Testing whether energies add for a hindered plane rotor

(a) A plane rotor has H = −d²/dθ² + V with V = −2 cos 2θ + (1/4) cos 3θ, on 2π-periodic functions and in units of its rotational constant. E₀ is its lowest energy. The ground state has no node, so work among states even in θ. With c = cos θ ∈ [−1, 1], V = c³ − 4c² − 3c/4 + 2. Let e₁ and e₂ be the corresponding energies with V replaced by V₁ = c³ and by V₂ = −4c² − 3c/4 + 2. Prove or refute the claim E₀ ≥ e₁ + e₂.
(b) As in (a), with V = −2 cos 2θ + 4 cos 3θ (which becomes 16c³ − 4c² − 12c + 2), V₁ = −12c and V₂ = 16c³ − 4c² + 2.
(c) As in (a), with V = −2 cos 2θ + 9 cos 3θ (which becomes 36c³ − 4c² − 27c + 2), V₁ = −27c and V₂ = 36c³ − 4c² + 2.

Bounds are rounded outwards (lower ones down, upper ones up). Percentages and bounds on e₁ + e₂ come from the rounded numbers as printed.

(a) Adding the two Hamiltonians counts the kinetic energy twice, so the claim is not automatic. For real W(θ), integrating ‖ψ′ + Wψ‖² by parts gives H = A†A + U, with A = d/dθ + W and U = V + W′ − W². As A†A ≥ 0, H ≥ inf U, and a number lies under U if the difference can be written with no negative term.

For V₁. Take ψ = 1 − c/2, so that ψ′ = (1/2) sin θ. Averaging over the normalized measure, ⟨cⁿ⁺²⟩/⟨cⁿ⟩ = (n + 1)/(n + 2) and odd moments vanish, so ⟨c²⟩ = 1/2 and ⟨c⁴⟩ = 3/8. Then
  norm = ⟨c²/4 − c + 1⟩ = 1/8 + 1 = 9/8
  kinetic = ⟨−c²/4 + 1/4⟩ = −1/8 + 1/4 = 1/8
  potential = ⟨c⁵/4 − c⁴ + c³⟩ = −3/8
and e₁ ≤ (1/8 − 3/8)/(9/8) = −2/9 < −0.22.

For V₂. Take ψ = 1 + 2c + 2c², so that ψ′ = (−4c − 2) sin θ. Averaging over the normalized measure, ⟨cⁿ⁺²⟩/⟨cⁿ⟩ = (n + 1)/(n + 2) and odd moments vanish, so ⟨c²⟩ = 1/2, ⟨c⁴⟩ = 3/8 and ⟨c⁶⟩ = 5/16. Then
  norm = ⟨4c⁴ + 8c³ + 8c² + 4c + 1⟩ = 3/2 + 4 + 1 = 13/2
  kinetic = ⟨−16c⁴ − 16c³ + 12c² + 16c + 4⟩ = −6 + 6 + 4 = 4
  potential = ⟨−16c⁶ − 35c⁵ − 30c⁴ − 6c³ + 9c² + 29c/4 + 2⟩ = −5 − 45/4 + 9/2 + 2 = −39/4
and e₂ ≤ (4 − 39/4)/(13/2) = −23/26 < −0.88.

For V. With W = ac sin θ, U = a²c⁴ + c³ + (−a² + 2a − 4)c² − 3c/4 + 2 − a, and inf U is largest near a = 1.50. For W = (3c/2) sin θ,
  W′ = 3c² − 3/2 and W² = 9c²/4 − 9c⁴/4
  U = 9c⁴/4 + c³ − 13c²/4 − 3c/4 + 1/2
  U + 4/5 = 9c⁴/4 + c³ − 13c²/4 − 3c/4 + 13/10 = (9/4)(c² + 2c/9 − 3/4)² + c²/72 + 11/320 ≥ 0
so E₀ ≥ −4/5 = −0.8.

So e₁ + e₂ ≤ −1.10 < −0.80 ≤ E₀, and the claim is true here. Numerically (uncertified) e₁ ≈ −0.242, e₂ ≈ −0.939 and E₀ ≈ −0.468, so the sum is off by 40% of the zero-point energy (1.78).

(b) For V₁. Take ψ = 1 + 4c/3, so that ψ′ = −(4/3) sin θ. Averaging over the normalized measure, ⟨cⁿ⁺²⟩/⟨cⁿ⟩ = (n + 1)/(n + 2) and odd moments vanish, so ⟨c²⟩ = 1/2. Then
  norm = ⟨16c²/9 + 8c/3 + 1⟩ = 8/9 + 1 = 17/9
  kinetic = ⟨−16c²/9 + 16/9⟩ = −8/9 + 16/9 = 8/9
  potential = ⟨−64c³/3 − 32c² − 12c⟩ = −16
and e₁ ≤ (8/9 − 16)/(17/9) = −8.

For V₂. Take ψ = 1 − 3c/2, so that ψ′ = (3/2) sin θ. Averaging over the normalized measure, ⟨cⁿ⁺²⟩/⟨cⁿ⟩ = (n + 1)/(n + 2) and odd moments vanish, so ⟨c²⟩ = 1/2 and ⟨c⁴⟩ = 3/8. Then
  norm = ⟨9c²/4 − 3c + 1⟩ = 9/8 + 1 = 17/8
  kinetic = ⟨−9c²/4 + 9/4⟩ = −9/8 + 9/4 = 9/8
  potential = ⟨36c⁵ − 57c⁴ + 28c³ + c²/2 − 6c + 2⟩ = −171/8 + 1/4 + 2 = −153/8
and e₂ ≤ (9/8 − 153/8)/(17/8) = −144/17 < −8.47.

For V. With W = ac² sin θ, U = a²c⁶ − a²c⁴ + (3a + 16)c³ − 4c² − (2a + 12)c + 2, and inf U is largest near a = −2.94. For W = −(5c²/2) sin θ,
  W′ = 5c − 15c³/2 and W² = 25c⁴/4 − 25c⁶/4
  U = 25c⁶/4 − 25c⁴/4 + 17c³/2 − 4c² − 7c + 2
  U + 7/2 = (c + 1)[(c − 3/4)²[(c + 1)[(25/4)(c − 1/4)² + 125/32] + 269/64] + (23/32 − 419c/1024)] ≥ 0
so E₀ ≥ −7/2 = −3.5.

So e₁ + e₂ ≤ −16.47 < −3.50 ≤ E₀, and the claim is true here. Numerically (uncertified) e₁ ≈ −9.615, e₂ ≈ −13.143 and E₀ ≈ −1.904, so the sum is off by 509% of the zero-point energy (4.10).

(c) For V₁. Take ψ = 1 + c, so that ψ′ = −sin θ. Averaging over the normalized measure, ⟨cⁿ⁺²⟩/⟨cⁿ⟩ = (n + 1)/(n + 2) and odd moments vanish, so ⟨c²⟩ = 1/2. Then
  norm = ⟨c² + 2c + 1⟩ = 1/2 + 1 = 3/2
  kinetic = ⟨−c² + 1⟩ = −1/2 + 1 = 1/2
  potential = ⟨−27c³ − 54c² − 27c⟩ = −27
and e₁ ≤ (1/2 − 27)/(3/2) = −53/3 < −17.66.

For V₂. Take ψ = 1 − 3c/2, so that ψ′ = (3/2) sin θ. Averaging over the normalized measure, ⟨cⁿ⁺²⟩/⟨cⁿ⟩ = (n + 1)/(n + 2) and odd moments vanish, so ⟨c²⟩ = 1/2 and ⟨c⁴⟩ = 3/8. Then
  norm = ⟨9c²/4 − 3c + 1⟩ = 9/8 + 1 = 17/8
  kinetic = ⟨−9c²/4 + 9/4⟩ = −9/8 + 9/4 = 9/8
  potential = ⟨81c⁵ − 117c⁴ + 48c³ + c²/2 − 6c + 2⟩ = −351/8 + 1/4 + 2 = −333/8
and e₂ ≤ (9/8 − 333/8)/(17/8) = −324/17 < −19.05.

For V. With W = ac² sin θ, U = a²c⁶ − a²c⁴ + (3a + 36)c³ − 4c² − (2a + 27)c + 2, and inf U is largest near a = −3.93. For W = −4c² sin θ,
  W′ = 8c − 12c³ and W² = 16c⁴ − 16c⁶
  U = 16c⁶ − 16c⁴ + 24c³ − 4c² − 19c + 2
  U + 8 = 16c⁶ − 16c⁴ + 24c³ − 4c² − 19c + 10 = (c − 2/3)²[(c + 1)[(c + 1)[16(c − 1/3)² + 80/9] + 296/27] + 55/162] + (1/2)(c + 55/81)² + 71/13122 ≥ 0
so E₀ ≥ −8.

So e₁ + e₂ ≤ −36.71 < −8.00 ≤ E₀, and the claim is true here. Numerically (uncertified) e₁ ≈ −23.389, e₂ ≈ −30.826 and E₀ ≈ −4.922, so the sum is off by 811% of the zero-point energy (6.08).